Density-matrix bounds for H₃SiF as its Si–H bonds stretch, (6e, 6o)

The model geometry is C3v, with these bond lengths in Å: Si–F 1.62; each Si–H 1.49. Angle: H1–Si–H2 110°. From there Si–H1, Si–H2 and Si–H3 are set to r = 1.3, 1.49, 1.8, 2.2, 2.5, 3 and 3.7 Å, the pieces moving rigidly. At each point H is the Coulomb Hamiltonian of 6 electrons in the 6 natural orbitals of a ¹A′ CASSCF/cc-pVDZ solution, with 10 inner orbitals (8 a′, 2 a″) kept full. This finite model is defined by its integrals in double precision, and its lower bounds say nothing about the continuum.

Orbitals at 1.49 Å (Cs labels; main atomic weights):
1 (a′): σ(Si–H); H 1s 48%, Si 3s 42%
2 (a′): σ(Si–H1); H1 1s 40%, Si 3p 37%
3 (a″): σ(Si–H2, Si–H3); H2/H3 1s 60%, Si 3p 37%
4 (a′): σ*(Si–H); H 1s 49%, Si 3s 44%
5 (a′): σ*(Si–H1); Si 3p 50%, H1 1s 25%, non-valence 10%
6 (a″): σ*(Si–H2, Si–H3); Si 3p 50%, H2/H3 1s 38%, non-valence 10%

E(r) is H's lowest singlet eigenvalue, in millihartree (mEh) from −390.162 hartree. The correlation energy will mean its depth below the restricted Hartree–Fock solution of H that is reached from Φ, the closed-shell determinant of these orbitals with most weight in that state. How do the lower bounds hold up along this path, and do MP2 or coupled cluster fall below them?

Energy bounds are rounded outwards (lower ones down, upper ones up), and MP2, CCSD and CCSD(T) energies towards E. The bounds' gaps, and the percentages that follow, come from the printed numbers.

⟨H⟩ is linear in the one- and two-electron density matrices (the moments), so its minimum under conditions that every state obeys is a lower bound, here certified in interval arithmetic. The minimizing moments are called the optimum. With annihilators a, occupations n = a†a and their total N, ⟨B†B⟩ ≥ 0 for any linear combination B of monomials aa (D), a†a† (Q) or a†a (G). For aaa (T1) or a†aa (T2), the three-electron terms cancel in ⟨B†B + BB†⟩ ≥ 0. The moments are spin-invariant, and obey the sum rules ⟨X(N − 6)⟩ = ⟨XS_z⟩ = 0 for X = 1 or a†a.

Full CI gives the trial state Ψ (¹A′), which is numerically exact, so the gaps below are the lower bounds' own slack.
r | natural occupations | weight of Φ | correlation energy | E ≤
1.3 Å | 1.99 1.99 1.99 0.02 0.01 0.01 | 0.98 | 33.1 | 13.173
1.49 Å | 1.99 1.98 1.98 0.03 0.02 0.02 | 0.97 | 41.6 | −41.288
1.8 Å | 1.97 1.95 1.95 0.07 0.03 0.03 | 0.94 | 63.8 | 13.875
2.2 Å | 1.94 1.85 1.85 0.21 0.08 0.08 | 0.83 | 108 | 141.613
2.5 Å | 1.92 1.69 1.69 0.43 0.13 0.13 | 0.68 | 156 | 214.627
3 Å | 1.94 1.37 1.37 0.80 0.26 0.26 | 0.42 | 250 | 271.570
3.7 Å | 1.95 1.32 1.01 0.99 0.68 0.06 | 0.32 | 374 | 289.456

Lower bounds, with each gap as a share of the correlation energy:
r | DQ | DQG | DQG+T1 | DQG+T1+T2
1.3 Å | −15.9 (88%) | 8.99 (13%) | 12.891 (0.85%) | 13.157 (0.048%)
1.49 Å | −71.9 (74%) | −44.85 (8.6%) | −41.551 (0.63%) | −41.302 (0.034%)
1.8 Å | −43.9 (91%) | 8.95 (7.7%) | 13.353 (0.82%) | 13.829 (0.072%)
2.2 Å | 36.0 (98%) | 132.03 (8.9%) | 140.078 (1.4%) | 141.334 (0.26%)
2.5 Å | −22 (152%) | 200.15 (9.3%) | 211.83 (1.8%) | 214.072 (0.36%)
3 Å | −97 (147%) | 257.66 (5.6%) | 269.36 (0.88%) | 270.974 (0.24%)
3.7 Å | −171 (123%) | 285.33 (1.1%) | 289.200 (0.068%) | 289.405 (0.014%)
mean seconds | 0.03 | 0.05 | 0.09 | 0.4

Next is the DQG optimum, uncertified. An eigenvalue is the least value of a condition's mean square over B with coefficients of norm 1 (– if above −10⁻⁵). At 3 Å and 3.7 Å another singlet is so close that the optimum may resemble a mixture of states.
r | DQG gap | largest difference from Ψ's occupations | T1 eigenvalue | T2 eigenvalue | gap closed by T1
1.3 Å | 4.183 | 0.0036 | −0.0041 | −0.0057 | 93%
1.49 Å | 3.562 | 0.0025 | −0.0038 | −0.0056 | 93%
1.8 Å | 4.925 | 0.0044 | −0.0074 | −0.011 | 89%
2.2 Å | 9.583 | 0.013 | −0.020 | −0.029 | 84%
2.5 Å | 14.477 | 0.026 | −0.032 | −0.042 | 81%
3 Å | 13.91 | 0.056 | −0.040 | −0.054 | 84%
3.7 Å | 4.126 | 0.024 | −0.028 | −0.036 | 94%

At 1.49 Å, Ψ has the leading weights |222000⟩ 0.971, |112110⟩ 0.0042, |121101⟩ 0.0042 (digits are occupations of that point's natural orbitals, in order). The DQG optimum violates T2, for example on orbitals 1 [σ(Si–H)], 4 [σ*(Si–H)] and 5 [σ*(Si–H1)]. Take B₁ = a†₁↓a₄↑a₁↑ and B₂ = a†₅↓a₅↑a₄↑ (braces are anticommutators).
rounded mean of | Ψ | DQG
{B₁†, B₁} = n₁↑(1−n₁↓)n₄↑ + (1−n₁↑)n₁↓(1−n₄↑) = n₁↓ − n₁↑n₁↓ + n₁↑n₄↑ − n₁↓n₄↑ | 0.0040 | 0.0005
{B₂†, B₂} = n₄↑n₅↑(1−n₅↓) + (1−n₄↑)(1−n₅↑)n₅↓ | 0.0009 | 0.0002
{B₁†, B₂} = −[n₄↑ + (1−n₄↑)]a†₁↑a†₅↓a₅↑a₁↓ = −a†₁↑a†₅↓a₅↑a₁↓ | −0.0003 | −0.0012
In the last column the cross term's size exceeds the Cauchy–Schwarz limit √(0.0005×0.0002) = 0.0003. For B = B₁ + B₂, ⟨B†B + BB†⟩ = 0.0005 + 0.0002 − 2×0.0012 = −0.0017, against 0.0043 in Ψ. Alone, this 2×2 block gives E ≥ −44.80, closing 1.4% of the gap.

That optimum also violates T1, for example on orbitals 1 [σ(Si–H)], 2 [σ(Si–H1)] and 5 [σ*(Si–H1)]. Take B₁ = a₅↑a₂↑a₁↓ and B₂ = a₅↓a₂↑a₁↑.
rounded mean of | Ψ | DQG
{B₁†, B₁} = n₁↓n₂↑n₅↑ + (1−n₁↓)(1−n₂↑)(1−n₅↑) = 1 − n₁↓ − n₂↑ − n₅↑ + n₁↓n₂↑ + n₁↓n₅↑ + n₂↑n₅↑ | 0.0033 | 0.0008
{B₂†, B₂} = n₁↑n₂↑n₅↓ + (1−n₁↑)(1−n₂↑)(1−n₅↓) | 0.0013 | 0.0000
{B₁†, B₂} = [n₂↑ + (1−n₂↑)]a†₁↓a†₅↑a₅↓a₁↑ = a†₁↓a†₅↑a₅↓a₁↑ | 0.0003 | 0.0012
In the last column B₂ has a mean square of about zero, which by Cauchy–Schwarz leaves no room for such a cross term. For B = B₁ − B₂, ⟨B†B + BB†⟩ = 0.0008 + 0.0000 − 2×0.0012 = −0.0016, against 0.0040 in Ψ. Alone, this 2×2 block gives E ≥ −44.82, closing 0.8% of the gap.

At 2.5 Å, where the DQG gap is largest in mEh, Ψ has the leading weights |222000⟩ 0.679, |220200⟩ 0.063, |202200⟩ 0.063. The DQG optimum violates T1, for example on orbitals 1 [σ(Si–H)], 2 [σ(Si–H1)], 3 [σ(Si–H2, Si–H3)], 5 [σ*(Si–H1)] and 6 [σ*(Si–H2, Si–H3)]. Take B₁ = a₅↑a₂↑a₁↓ and B₂ = a₆↑a₃↑a₁↓.
rounded mean of | Ψ | DQG
{B₁†, B₁} = n₁↓n₂↑n₅↑ + (1−n₁↓)(1−n₂↑)(1−n₅↑) = 1 − n₁↓ − n₂↑ − n₅↑ + n₁↓n₂↑ + n₁↓n₅↑ + n₂↑n₅↑ | 0.022 | 0.001
{B₂†, B₂} = n₁↓n₃↑n₆↑ + (1−n₁↓)(1−n₃↑)(1−n₆↑) | 0.022 | 0.001
{B₁†, B₂} = [n₁↓ + (1−n₁↓)]a†₂↑a†₅↑a₆↑a₃↑ = a†₂↑a†₅↑a₆↑a₃↑ | 0.014 | 0.011
In the last column the cross term's size exceeds the Cauchy–Schwarz limit √(0.001×0.001) = 0.001. For B = B₁ − B₂, ⟨B†B + BB†⟩ = 0.001 + 0.001 − 2×0.011 = −0.020, against 0.016 in Ψ. Alone, this 2×2 block gives E ≥ 200.65, closing 3.5% of the gap.

That optimum also violates T2, for example on orbitals 4 [σ*(Si–H)], 5 [σ*(Si–H1)] and 6 [σ*(Si–H2, Si–H3)]. Take B₁ = a†₆↓a₅↑a₄↑ and B₂ = a†₅↓a₆↑a₄↑.
rounded mean of | Ψ | DQG
{B₁†, B₁} = n₄↑n₅↑(1−n₆↓) + (1−n₄↑)(1−n₅↑)n₆↓ = n₆↓ + n₄↑n₅↑ − n₄↑n₆↓ − n₅↑n₆↓ | 0.025 | 0.008
{B₂†, B₂} = n₄↑(1−n₅↓)n₆↑ + (1−n₄↑)n₅↓(1−n₆↑) | 0.025 | 0.008
{B₁†, B₂} = −[n₄↑ + (1−n₄↑)]a†₅↑a†₅↓a₆↓a₆↑ = −a†₅↑a†₅↓a₆↓a₆↑ | −0.008 | −0.021
In the last column the cross term's size exceeds the Cauchy–Schwarz limit √(0.008×0.008) = 0.008. For B = B₁ + B₂, ⟨B†B + BB†⟩ = 0.008 + 0.008 − 2×0.021 = −0.026, against 0.034 in Ψ. Alone, this 2×2 block gives E ≥ 200.29, closing 1.0% of the gap.

At 3.7 Å, Ψ has the leading weights |222000⟩ 0.320, |220200⟩ 0.310, |202020⟩ 0.160. The DQG optimum violates T2, for example on orbitals 1 [on Si], 2 [σ(Si–H1)] and 5 [σ*(Si–H1)]. Take B₁ = a†₁↓a₂↓a₁↑ and B₂ = a†₁↓a₅↓a₁↑.
rounded mean of | Ψ | DQG
{B₁†, B₁} = n₁↑(1−n₁↓)n₂↓ + (1−n₁↑)n₁↓(1−n₂↓) = n₁↓ − n₁↑n₁↓ + n₁↑n₂↓ − n₁↓n₂↓ | 0.001 | 0.002
{B₂†, B₂} = n₁↑(1−n₁↓)n₅↓ + (1−n₁↑)n₁↓(1−n₅↓) | 0.001 | 0.000
{B₁†, B₂} = [n₁↑(1−n₁↓) − (1−n₁↑)n₁↓]a†₂↓a₅↓ = (n₁↑ − n₁↓)a†₂↓a₅↓ | 0.000 | 0.012
In the last column B₂ has a mean square of about zero, which by Cauchy–Schwarz leaves no room for such a cross term. For B = B₁ − B₂, ⟨B†B + BB†⟩ = 0.002 + 0.000 − 2×0.012 = −0.022, against 0.002 in Ψ. Alone, this 2×2 block, the better of two tried, gives E ≥ 287.04, closing 41% of the gap.

MP2, CCSD (iterated from the CISD amplitudes) and CCSD(T) are floating-point values for the same H, on the restricted Hartree–Fock solution that Φ relaxes to. A value below a lower bound is marked with the first rung that shows it. A – means that the method was not run, the reference being too poor, or did not converge. Unmarked values lie above E.
r | HOMO–LUMO gap (hartree) | MP2 | CCSD | CCSD(T)
1.3 Å | 1.24 | 23.3 | 13.266 | 13.200
1.49 Å | 0.96 | −26.9 | −41.176 | −41.249
1.8 Å | 0.66 | 39.3 | 14.27 | 14.031
2.2 Å | 0.42 | 191.3 | 143.9 | 142.52
2.5 Å | 0.31 | 291.3 | 222.1 | 217.2
3 Å | 0.19 | 387.4 | – | –
3.7 Å | 0.10 | 355.5 | 298.6 | 190.6 < DQG
CCSD(T) is below this H's exact energy at 3.7 Å, by at least 289.405 − 190.6 = 98.805 mEh (26% of the correlation energy).

One point's lower bound and another's upper bound enclose E(3.7 Å) − E(1.49 Å), which the trial energies put at 330.744.
conditions | at least | at most | width over that
DQG | 285.33 − (−41.288) = 326.618 | 289.456 − (−44.85) = 334.306 | 2.3%
DQG+T1 | 289.200 − (−41.288) = 330.488 | 289.456 − (−41.551) = 331.007 | 0.16%
DQG+T1+T2 | 289.405 − (−41.288) = 330.693 | 289.456 − (−41.302) = 330.758 | 0.020%
DQG proves that 1.49 Å is the lowest of these points in this orbital space, whereas DQ cannot rule out 1.8 Å, 3 Å or 3.7 Å.